Is the ground state in a magnetic field rotationally symmetric?

(a) A particle in the plane has H = −∇² − BL + B²r²/4 + v, with L its angular momentum, B = 2 and v = r/4 + 16/r. Let E(m) be its lowest energy with L = m. Without a field the ground state has m = 0. Prove or refute that it still has.
(b) As in (a), with B = 4.

Bounds are rounded outwards (lower ones down, upper ones up). Differences and percentages come from the rounded numbers as printed.

(a) For ψ = rᵐe^(imθ)f(r) with m ≥ 0, f is a radial function in 2m + 2 dimensions with V = v + B²r²/4 − mB, and E(−m) = E(m) + 2mB.

For m = 5, V = r² + r/4 − 10 + 16/r. The state f = e^(−a²r²/2) has ⟨rⁿ⁺²⟩/⟨rⁿ⟩ = (n + 12)/(2a²) and ⟨r⟩ = 693√π/(512a), and kinetic energy 6a². So ⟨H⟩ = 6a² + 6/a² + 693√π/(2048a) − 10 + 63√π·a/16, which has a minimum near a = 0.892, and a = 7/8 gives E(5) ≤ 147/32 + 384/49 + 99√π/256 − 10 + 441√π/128 < 9.23.

For m = 0, V = r² + r/4 + 16/r. For real W(r), integrating ‖ψ′ + Wψ‖² by parts gives H = A†A + U, with A = d/dr + W and U = V + div W − W², where div W = W′ + W/r (it is enough to treat ψ that vanish near r = 0). As A†A ≥ 0, E(0) ≥ inf U, and a number lies under U if the difference can be written with no negative term. With W = ar, U = (1 − a²)r² + r/4 + 2a + 16/r, and inf U is largest near a = 0.250. For W = r/2,
  div W = 1 and W² = r²/4
  U = 3r²/4 + r/4 + 1 + 16/r
  r(U − 49/4) = 3r³/4 + r²/4 − 45r/4 + 16 = (3/4)r(r − 5/2)² + 4(r − 2)² + r/16 ≥ 0
so E(0) ≥ 49/4 = 12.25.

So the claim is false. Uncertified, the levels for m = 0 to 5 are 14.246, 12.522, 11.277, 10.371, 9.695 and 9.174. The proved E(0) − E(5) ≥ 12.25 − 9.23 = 3.02 is 60% of the numerical difference.

(b) For m = 5, V = 4r² + r/4 − 20 + 16/r. The state f = e^(−a²r²/2) has ⟨rⁿ⁺²⟩/⟨rⁿ⟩ = (n + 12)/(2a²) and ⟨r⟩ = 693√π/(512a), and kinetic energy 6a². So ⟨H⟩ = 6a² + 24/a² + 693√π/(2048a) − 20 + 63√π·a/16, which has a minimum near a = 1.29, and a = 4/3 gives E(5) ≤ 32/3 + 27/2 + 2079√π/8192 − 20 + 21√π/4 < 13.93.

For m = 0, V = 4r² + r/4 + 16/r. With W = ar, U = (4 − a²)r² + r/4 + 2a + 16/r, and inf U is largest near a = 0.603. For W = r,
  div W = 2 and W² = r²
  U = 3r² + r/4 + 2 + 16/r
  r(U − 39/2) = 3r³ + r²/4 − 35r/2 + 16 = (r − 3/2)²(3r + 9/4) + 7(r − 5/4)² ≥ 0
so E(0) ≥ 39/2 = 19.5.

So the claim is false. Uncertified, the levels for m = 0 to 5 are 22.813, 19.499, 17.288, 15.767, 14.666 and 13.832. The proved E(0) − E(5) ≥ 19.5 − 13.93 = 5.57 is 62% of the numerical difference.